Two-electron density-matrix bounds for quartet VS at 2.4 Å, (9e, 9o)

The bond is stretched from 2.04 to 2.4 Å. H is the Coulomb Hamiltonian of 9 electrons in the 9 natural orbitals of a ⁴A₂ CASSCF/cc-pVDZ solution, with 15 inner orbitals (9 a₁, 3 b₁, 3 b₂) kept full. This finite model is defined by its integrals in double precision, and its lower bounds say nothing about the continuum.

Orbitals (C2v labels; main atomic weights):
1 (b₁), 2 (b₂): S 3pπ
3 (a₁): σ; S 3p 73%, V 4s 19%
4 (a₁): σ on V; V 3d 86%, V 4s 12%
5 (a₁), 6 (a₂): V 3dδ
7 (a₁): σ*; V 4s 60%, S 3p 26%
8 (b₁), 9 (b₂): π*; V 3d 55%, S 3p 12%, non-valence 33%

The determinant Φ with occupations |222111000⟩ and unpaired spins up lies at −1340.3951 hartree. E is H's lowest quartet eigenvalue, in millihartree (mEh) from there, and −E will be called the correlation energy. How closely does each positivity condition bound E, and what does it forbid?

Energy bounds are rounded outwards (lower ones down, upper ones up). The gaps and percentages that follow come from the printed numbers, and are rounded down where marked ≥.

⟨H⟩ is linear in the one- and two-electron density matrices (the moments), so its minimum under conditions that every state obeys is a lower bound, here certified in interval arithmetic. The minimizing moments are called the optimum. With annihilators a, occupations n = a†a and their total N, ⟨B†B⟩ ≥ 0 for any linear combination B of monomials aa (D), a†a† (Q) or a†a (G). For aaa (T1) or a†aa (T2), the three-electron terms cancel in ⟨B†B + BB†⟩ ≥ 0. T2′ is ⟨B†B + CC†⟩ ≥ 0, where C is of type a†aa and B adds single annihilators to it. The moments are averaged over the quartet (Ψ's below, too), and obey the sum rules ⟨S²⟩ = 15/4 and ⟨X(N − 9)⟩ = 0 for X = 1 or a†a. So the 9 electrons form 21/2 singlet and 51/2 triplet pairs, as do the 9 holes. The 498 distinct moments fill blocks of these sizes.
operators | A₁ | A₂ | B₁ | B₂
D, Q, spin 0 | 17 | 8 | 10 | 10
D, Q, spin 1 | 8 | 8 | 10 | 10
G, spin 0 | 25 | 16 | 20 | 20
G, spin 1 | 25 | 16 | 20 | 20
T1, spin 1/2 | 64 | 56 | 60 | 60
T1, spin 3/2 | 16 | 24 | 22 | 22
T2, spin 1/2 | 196 | 169 | 182 | 182
T2, spin 3/2 | 80 | 80 | 82 | 82

H couples Φ by V = 35 mEh to a function with occupations |221111100⟩ that lies Δ = 185 above it, so those two alone reach about Δ/2 − √(V² + Δ²/4) = −6.4. Full CI (1,472 ⁴A₂ functions) gives a state Ψ with the leading weights |222111000⟩ 0.856, |221111100⟩ 0.035, |220111200⟩ 0.018, |121111110⟩ 0.016, |211111101⟩ 0.016, |112111011⟩ 0.013 and occupations 1.936, 1.936, 1.882, 1.000, 0.999, 0.999, 0.117, 0.065, 0.065. Ψ proves E ≤ −85.15 and is numerically exact, so a lower bound's gap to that is its own slack. Among cheaper upper bounds, CISD (154 functions) gives −74.2, CISDT (610 functions) gives −81.8 and CISDTQ (1,165 functions) gives −83.99, with excitations counted by orbital occupations.

In the ladder, Pauli caps each spin orbital at one electron. An eigenvalue is the least value of a condition's mean square over B with coefficients of norm 1, and the last column has those below −10⁻⁵ of the next two conditions, at each optimum.
conditions | E ≥ | gap | gap over −E | seconds | eigenvalues
D | −5090 | 5004.85 | 5878% | 0.1 | Q −1.3, G −7.7
D+Pauli | −5067 | 4981.85 | 5851% | 0.1 | Q −1.0, G −6.3
DQ | −2614 | 2528.85 | 2970% | 0.2 | G −3.5, T1 −0.50
DG | −112.3 | 27.15 | 32% | 0.3 | Q −0.13, T1 −0.12
DQG | −108.3 | 23.15 | 27% | 0.3 | T1 −0.025, T2 −0.037
DQG+T1 | −97.12 | 11.97 | 14% | 1 | T2 −0.016, T2′ −0.020
DQG+T2 | −90.57 | 5.42 | 6.4% | 6.3 | T1 −0.00070, T2′ −0.0081
DQG+T1+T2 | −90.47 | 5.32 | 6.2% | 7.8 | T2′ −0.0082
DQG+T1+T2′ | −88.42 | 3.27 | 3.8% | 7.4 | –

D alone lets orbital 6 [V 3dδ] hold 2.20 electrons, and Pauli closes 0.5% of the D gap.

The D+Pauli optimum violates Q, for example on orbital 5 [V 3dδ]. For B = a†₅↑a†₅↓, B†B = (1−n₅↑)(1−n₅↓) = 1 − n₅↑ − n₅↓ + n₅↑n₅↓ has the mean 0.001 in Ψ, but −1.000 in that optimum. In all, Q closes 49% of the D+Pauli gap. Imposing this inequality alone gives E ≥ −5062, or 0.2% of the gain from Q.

The DQ optimum violates G, for example on orbitals 3 [σ] and 5 [V 3dδ]. For B = a†₃↑a₅↓, B†B = (1−n₃↑)n₅↓ = n₅↓ − n₃↑n₅↓ has the mean 0.028 in Ψ, but −0.838 in that optimum. In all, G closes 99.1% of the DQ gap. Imposing this inequality alone gains next to nothing. All of G on these 2 orbitals gains next to nothing.

The DG optimum violates Q, for example on orbitals 2 [S 3pπ] and 4 [σ on V]. Take B₁ = a†₄↑a†₄↓ and B₂ = a†₂↑a†₂↓.
rounded mean of | Ψ | DG
B₁†B₁ = (1−n₄↑)(1−n₄↓) = 1 − n₄↑ − n₄↓ + n₄↑n₄↓ | 0.001 | −0.010
B₂†B₂ = (1−n₂↑)(1−n₂↓) = 1 − n₂↑ − n₂↓ + n₂↑n₂↓ | 0.010 | −0.015
B₁†B₂ = a₄↓a₄↑a†₂↑a†₂↓ = a†₂↑a†₂↓a₄↓a₄↑ | 0.000 | 0.043
The last column's −0.015 for B₂ is already impossible, and the cross term makes it worse. For B = B₁ − B₂, ⟨B†B⟩ = −0.010 − 0.015 − 2×0.043 = −0.111, against 0.011 in Ψ. In all, Q closes 15% of the DG gap. Imposing this 2×2 block alone gives E ≥ −112.1, or 5.0% of the gain from Q. All of Q on these 2 orbitals gives E ≥ −112.1, or 5.0% of that gain.

The DQG optimum violates T1, for example on orbitals 3 [σ], 4 [σ on V] and 7 [σ*]. For B = a₇↑a₄↑a₃↑ (braces are anticommutators), {B†, B} = n₃↑n₄↑n₇↑ + (1−n₃↑)(1−n₄↑)(1−n₇↑) = 1 − n₃↑ − n₄↑ − n₇↑ + n₃↑n₄↑ + n₃↑n₇↑ + n₄↑n₇↑ has the mean 0.007 in Ψ, but −0.012 in that optimum. In all, T1 closes 48% of the DQG gap. Imposing this inequality alone gives E ≥ −108.0, or 2.7% of the gain from T1. All of T1 on these 3 orbitals gives E ≥ −107.3, or 8.9% of that gain.

The DQG optimum violates T2, for example on orbitals 3 [σ], 4 [σ on V] and 7 [σ*]. Take B₁ = a†₄↓a₄↑a₃↑ and B₂ = a†₃↓a₇↑a₃↑.
rounded mean of | Ψ | DQG
{B₁†, B₁} = n₃↑n₄↑(1−n₄↓) + (1−n₃↑)(1−n₄↑)n₄↓ = n₄↓ + n₃↑n₄↑ − n₃↑n₄↓ − n₄↑n₄↓ | 0.489 | 0.469
{B₂†, B₂} = n₃↑(1−n₃↓)n₇↑ + (1−n₃↑)n₃↓(1−n₇↑) | 0.027 | 0.006
{B₁†, B₂} = −[n₃↑ + (1−n₃↑)]a†₃↓a†₄↑a₇↑a₄↓ = −a†₃↓a†₄↑a₇↑a₄↓ | 0.074 | 0.118
In the last column the cross term's size exceeds the Cauchy–Schwarz limit √(0.469×0.006) = 0.053. For B = B₁ − 3B₂, ⟨B†B + BB†⟩ = 0.469 + 9×0.006 − 6×0.118 = −0.185, against 0.288 in Ψ. In all, T2 closes 77% of the DQG gap. Imposing this 2×2 block alone gives E ≥ −108.0, or 1.7% of the gain from T2. All of T2 on these 3 orbitals gives E ≥ −106.6, or 9.6% of that gain.

The DQG+T1 optimum violates T2, for example on orbitals 3 [σ], 4 [σ on V] and 7 [σ*]. Take B₁ = a†₇↓a₄↑a₃↑, B₂ = a†₃↓a₇↑a₄↑, B₃ = a†₇↓a₇↑a₄↑ and B₄ = a†₃↓a₄↑a₃↑.
rounded mean of | Ψ | DQG+T1
{B₁†, B₁} = n₃↑n₄↑(1−n₇↓) + (1−n₃↑)(1−n₄↑)n₇↓ = n₇↓ + n₃↑n₄↑ − n₃↑n₇↓ − n₄↑n₇↓ | 0.4688 | 0.4615
{B₂†, B₂} = (1−n₃↓)n₄↑n₇↑ + n₃↓(1−n₄↑)(1−n₇↑) | 0.4687 | 0.4577
{B₃†, B₃} = n₄↑n₇↑(1−n₇↓) + (1−n₄↑)(1−n₇↑)n₇↓ | 0.0313 | 0.0296
{B₄†, B₄} = n₃↑(1−n₃↓)n₄↑ + (1−n₃↑)n₃↓(1−n₄↑) | 0.0261 | 0.0094
{B₁†, B₂} = [n₄↑ + (1−n₄↑)]a†₃↑a†₃↓a₇↓a₇↑ = a†₃↑a†₃↓a₇↓a₇↑ | −0.1333 | −0.1581
{B₁†, B₃} = −[n₄↑(1−n₇↓) − (1−n₄↑)n₇↓]a†₃↑a₇↑ = −(n₄↑ − n₇↓)a†₃↑a₇↑ | −0.0421 | −0.0530
{B₁†, B₄} = −[n₃↑n₄↑ − (1−n₃↑)(1−n₄↑)]a†₃↓a₇↓ = (1 − n₃↑ − n₄↑)a†₃↓a₇↓ | 0.0321 | 0.0381
{B₂†, B₃} = −[n₄↑n₇↑ − (1−n₄↑)(1−n₇↑)]a†₇↓a₃↓ = (1 − n₄↑ − n₇↑)a†₇↓a₃↓ | 0.0421 | 0.0533
{B₂†, B₄} = −[(1−n₃↓)n₄↑ − n₃↓(1−n₄↑)]a†₇↑a₃↑ = (n₃↓ − n₄↑)a†₇↑a₃↑ | −0.0321 | −0.0379
{B₃†, B₄} = −[n₄↑ + (1−n₄↑)]a†₃↓a†₇↑a₇↓a₃↑ = −a†₃↓a†₇↑a₇↓a₃↑ | 0.0090 | 0.0089
For B = B₁ − B₂ + 4B₃ − 7B₄, the last column gives ⟨B†B + BB†⟩ = 0.4615 + 0.4577 + 16×0.0296 + 49×0.0094 + 2×0.1581 − 8×0.0530 − 14×0.0381 − 8×0.0533 − 14×0.0379 − 56×0.0089 = −0.2432, against 0.9074 in Ψ. In all, T2 closes 56% of the DQG+T1 gap. Imposing this 4×4 block alone gives E ≥ −97.07, or 0.8% of the gain from T2. All of T2 on these 3 orbitals gives E ≥ −97.01, or 1.7% of that gain.

T2′ closes 39% of the DQG+T1+T2 gap. Its eigenvalue −0.0082 at that optimum belongs to B = 0.80 a₃↑ − 0.24 n₃↓a₃↑ − 0.20 n₇↓a₃↑ − 0.20 n₇↑a₃↑ − 0.12 n₈↑a₃↑ + …

The optima's moments, here and above, are uncertified. In this selection, n with no arrow counts both spins, and S is an orbital's spin.
rounded mean of | Ψ | DQG+T1+T2′ | DQG+T1 | DQG | DQ
n₁, n₂ | 1.936 | 1.928 | 1.909 | 1.909 | 1.000
n₃ | 1.882 | 1.873 | 1.877 | 1.862 | 1.000
n₄ | 1.000 | 1.001 | 1.006 | 1.003 | 1.000
n₅, n₆ | 0.999 | 0.999 | 0.988 | 0.995 | 1.000
n₇ | 0.117 | 0.127 | 0.161 | 0.154 | 1.000
n₈, n₉ | 0.065 | 0.073 | 0.081 | 0.087 | 1.000
a†₇↑a†₇↓a₃↓a₃↑ | −0.133 | −0.136 | −0.158 | −0.160 | 0.000
a†₈↑a†₈↓a₁↓a₁↑ | −0.088 | −0.092 | −0.111 | −0.117 | 0.009
a†₈↑a†₈↓a₃↓a₃↑ | −0.023 | −0.025 | −0.040 | −0.077 | 0.000
S₅·S₆ | 0.250 | 0.249 | 0.245 | 0.248 | 0.003
S₄·S₅ | 0.249 | 0.248 | 0.243 | 0.246 | −0.002

So −88.42 ≤ E ≤ −85.15. CISD provably holds at least 74.2/108.3 ≥ 68.5% of the correlation energy by DQG, and 74.2/88.42 ≥ 83.9% by DQG+T1+T2′.